Two strictly correlated electrons in a triple dot

In the continuous plane, the density ρ is a sum of normalized Gaussians ∝ exp(−a|r − R|²) with centres R on the z axis: weight 0.8 with a = 1 at z = 0, weight 0.4 with a = 1 at z = 3 and weight 0.8 with a = 1 at z = 5. At distance d the two electrons repel with 1/d. V is the least mean repulsion of any plan, a joint distribution of their positions with density ρ.

Bounds on V are rounded outwards (lower ones down, upper ones up). Percentages come from the printed numbers.

Let s be the distance from the z axis. Each electron has ⟨z⟩ = 2.6, a variance of 5.54 in z, and ⟨s²⟩ = 0.500. The mean d² is at most 4(5.54 + 0.500), which would need a fixed centre of mass. As 1/d is falling and convex in d², V ≥ 0.2034, which misses by 9.7% of V (in percentages, the best upper bound below stands for V). Independent electrons would repel by 0.668 (uncertified).

Putting them on opposite sides of the axis keeps ρ and maximizes d² = (z − z′)² + (s + s′)², which leaves a transport problem in the half-plane of (z, s). On a mesh, a plan that pairs cells gives an upper bound. A bilinear Kantorovich potential with u(r) + u(r′) ≤ 1/d everywhere gives V ≥ ∫ρu. Both allow for the curvature of 1/d, at most 2/d³, inside the cells, and for the density beyond the mesh.
cells | V ≥ | V ≤ | gap/V | time
18×6 | 0.2107 | 0.2275 | 7.5% | 0.2 s
30×10 | 0.2225 | 0.2259 | 1.5% | 0.6 s
48×16 | 0.22442 | 0.22537 | 0.42% | 3 s
72×24 | 0.22483 | 0.22522 | 0.17% | 36 s
108×36 | 0.224978 | 0.225156 | 0.079% | 480 s

Moving the dots, with their shapes fixed (72×24 cells):
centres | V ≥ | V ≤
0, 0.75, 1.25 | 0.4923 | 0.4941
0, 1.5, 2.5 | 0.3703 | 0.3713
0, 4.5, 7.5 | 0.1602 | 0.1605

The rest is uncertified, from the finest mesh. For an electron at a given z, the table has the density per unit length, the mean number to its left, its partner's mean position and distance, u on and off the axis, and half the Hartree potential on the axis, which an independent partner would give. Only the potentials' slopes are comparable.
z | per length | number to the left | partner's z | distance | u, s = 0 | u, s = 0.6 | ½v_H
−1 | 0.17 | 0.06 | 3.4 | 4.5 | 0.020 | 0.017 | 0.58
0 | 0.45 | 0.40 | 4.6 | 4.8 | 0.065 | 0.062 | 0.86
1 | 0.17 | 0.74 | 5.3 | 4.6 | 0.109 | 0.105 | 0.67
2 | 0.09 | 0.83 | 5.6 | 3.9 | 0.165 | 0.158 | 0.59
3 | 0.23 | 1.00 | 0.3 | 4.4 | 0.226 | 0.219 | 0.71
4 | 0.25 | 1.23 | −0.3 | 4.6 | 0.178 | 0.174 | 0.79
5 | 0.46 | 1.60 | 0.5 | 4.7 | 0.135 | 0.131 | 0.90
6 | 0.17 | 1.94 | 2.5 | 3.7 | 0.085 | 0.079 | 0.59

The plan has a correlation coefficient of −0.65 along the axis and −0.92 across it. Its mean d² is 20.26, against the limit of 24.2, and d has mean 4.483 and spread 0.40. With 0.79 electrons below z = 1.5, both lie on one side of it with probability 0.21; the least possible is 0.21, and independence gives 0.52.